Two-mode Dicke model of 2 + 2 qubits

Qubits with Pauli matrices X, Y, Z form groups of N = 2 and 2, and Σₛ sums over group s. They couple to two untruncated modes through q = a + a†, q′ = b + b† and yₛ = ΣₛXᵢ/√Nₛ. In units of a's quantum,
H = a†a + b†b + 0.125Σ₁Zᵢ + 0.75Σ₂Zᵢ + 0.2qy₁ + 0.2qy₂ + 0.25q′y₂.
Enclose the ground energy E over all spin sectors, and ⟨q²⟩.

Bounds and percentage ranges are rounded outwards (lower ends down, upper ends up), and product states' energies are rounded up. Gaps and percentage errors come from the printed numbers.

With |A|² = A†A, a†a = |a − a†|²/4 + q²/4 − 1/2, so the commuting coordinates x = (q, q′, y₁, y₂) have the potential xᵀKx/4, with K = [1, 0, 0.4, 0.4; 0, 1, 0, 0.5; 0.4, 0, 0, 0; 0.4, 0.5, 0, 0]. The qubits' splittings are Δ = 0.25, 1.5. If each group were an oscillator (Holstein–Primakoff), the squared frequencies would be the eigenvalues of diag(1, 1, 0.25, 1.5)(K + diag(0, 0, 0.25, 1.5)), so z⁴ − 4.3125z³ + 5.110625z² − 1.8103125z + 0.0271875 = 0 and z ≈ 0.0157, 0.642, 1.03, 2.63. The unrounded roots estimate E as (Σ√z − 3.75)/2 − 1.75 ≈ −1.8446. A product state with ⟨X⟩ = 0, 0, and each mode in its best Gaussian state, gives E ≤ −1.7500. Ritz's method on 4464 permutation-symmetric states about it gives E ≤ −1.8330, a gain of C ≈ 0.0830.

From below, subtract |A|²/4 for one operator A on each mode and each qubit, as if the ground state were a Gaussian in x.
For a: A = (a − a†) + 0.965q − 0.026q′ + 0.348y₁ + 0.169y₂. Its commutator leaves (0.965 − 1)/2 = −0.0175.
For b: A = (b − b†) − 0.026q + 0.968q′ + 0.017y₁ + 0.208y₂. Its commutator leaves (0.968 − 1)/2 = −0.016.
For a qubit of group 1: A = −icY + 0.574(X − y₁/√2) + (0.161q + 0.007q′ + 0.452y₁ − 0.017y₂)/√2. Its own X has the weight 0.574 + (0.452 − 0.574)/2 = 0.513, so c = 0.25/0.513 ≈ 0.48733 makes the commutator supply 0.125Z. In the sum over the group, Σ(X − y/√N)² = N − y² and its cross terms cancel, so the group costs 2(c² + 0.574²)/4 ≤ 0.2835.
For a qubit of group 2: A = −icY + 1.255(X − y₂/√2) + (0.2q + 0.246q′ − 0.044y₁ + 1.224y₂)/√2. Its own X has the weight 1.255 + (1.224 − 1.255)/2 = 1.2395, so c = 1.5/1.2395 ≈ 1.21017, and the cost is 2(c² + 1.255²)/4 ≤ 1.5198.
Let W's rows be the linear forms in x that end each A. What is left of K is
K + diag(0, 0, 0.574², 1.255²) − WᵀW = [0.002178, −0.000069, 0.00065, 0.00026; −0.000069, 0.001735, 0.000252, 0.002065; 0.00065, 0.000252, 0.001843, −0.000808; 0.00026, 0.002065, −0.000808, 0.004735].
That is positive semidefinite, with the nonzero pivots 0.0022, 0.0017, 0.0016, 0.0013, so E ≥ −0.0175 − 0.016 − 0.2835 − 1.5198 = −1.8368.

With more digits, and with parts of W left out:
restriction | lower bound | gap/C | time
no x in the modes' A (adiabatic) | −2.751 | 11 | 10 ms
W diagonal | −2.518 | 8.3 | 10 ms
no q or q′ in the qubits' A | −1.905 | 0.87 | 10 ms
no y in the modes' A | −1.972 | 1.7 | 10 ms
no restriction | −1.8343 | 0.016 | 10 ms
The oscillator estimate is too low by 12% to 14% of C.

Re-optimized squares give H + 0.05q² ≥ −1.7767 and H − 0.05q² ≥ −1.9029. Subtracting E ≤ −1.833 and dividing shows 1.126 ≤ ⟨q²⟩ ≤ 1.398 in the ground state, where a's vacuum has 1.

With one thing changed, and C taken afresh in each row:
change | product state's ⟨X⟩ | its energy | oscillator estimate | E | gap/C
mode–qubit couplings × 0.25 | 0, 0 | −1.7500000 | −1.7546119 | [−1.7545979, −1.7545951] | 6.1e-4
× 0.5 | 0, 0 | −1.750000 | −1.769101 | [−1.768834, −1.768790] | 0.0023
× 0.75 | 0, 0 | −1.75000 | −1.79605 | [−1.79425, −1.79396] | 0.0066
× 1.5 | 0.884, 0.431 | −1.833 | unstable | [−2.001, −1.982] | 0.13
× 2 | 0.976, 0.787 | −2.284 | unstable | [−2.443, −2.365] | 0.96
each N × 4 | 0, 0 | −7.00000 | −7.09461 | [−7.09082, −7.09008] | 0.0082
each N × 20 | 0, 0 | −35.00000 | −35.09461 | [−35.09371, −35.09344] | 0.0029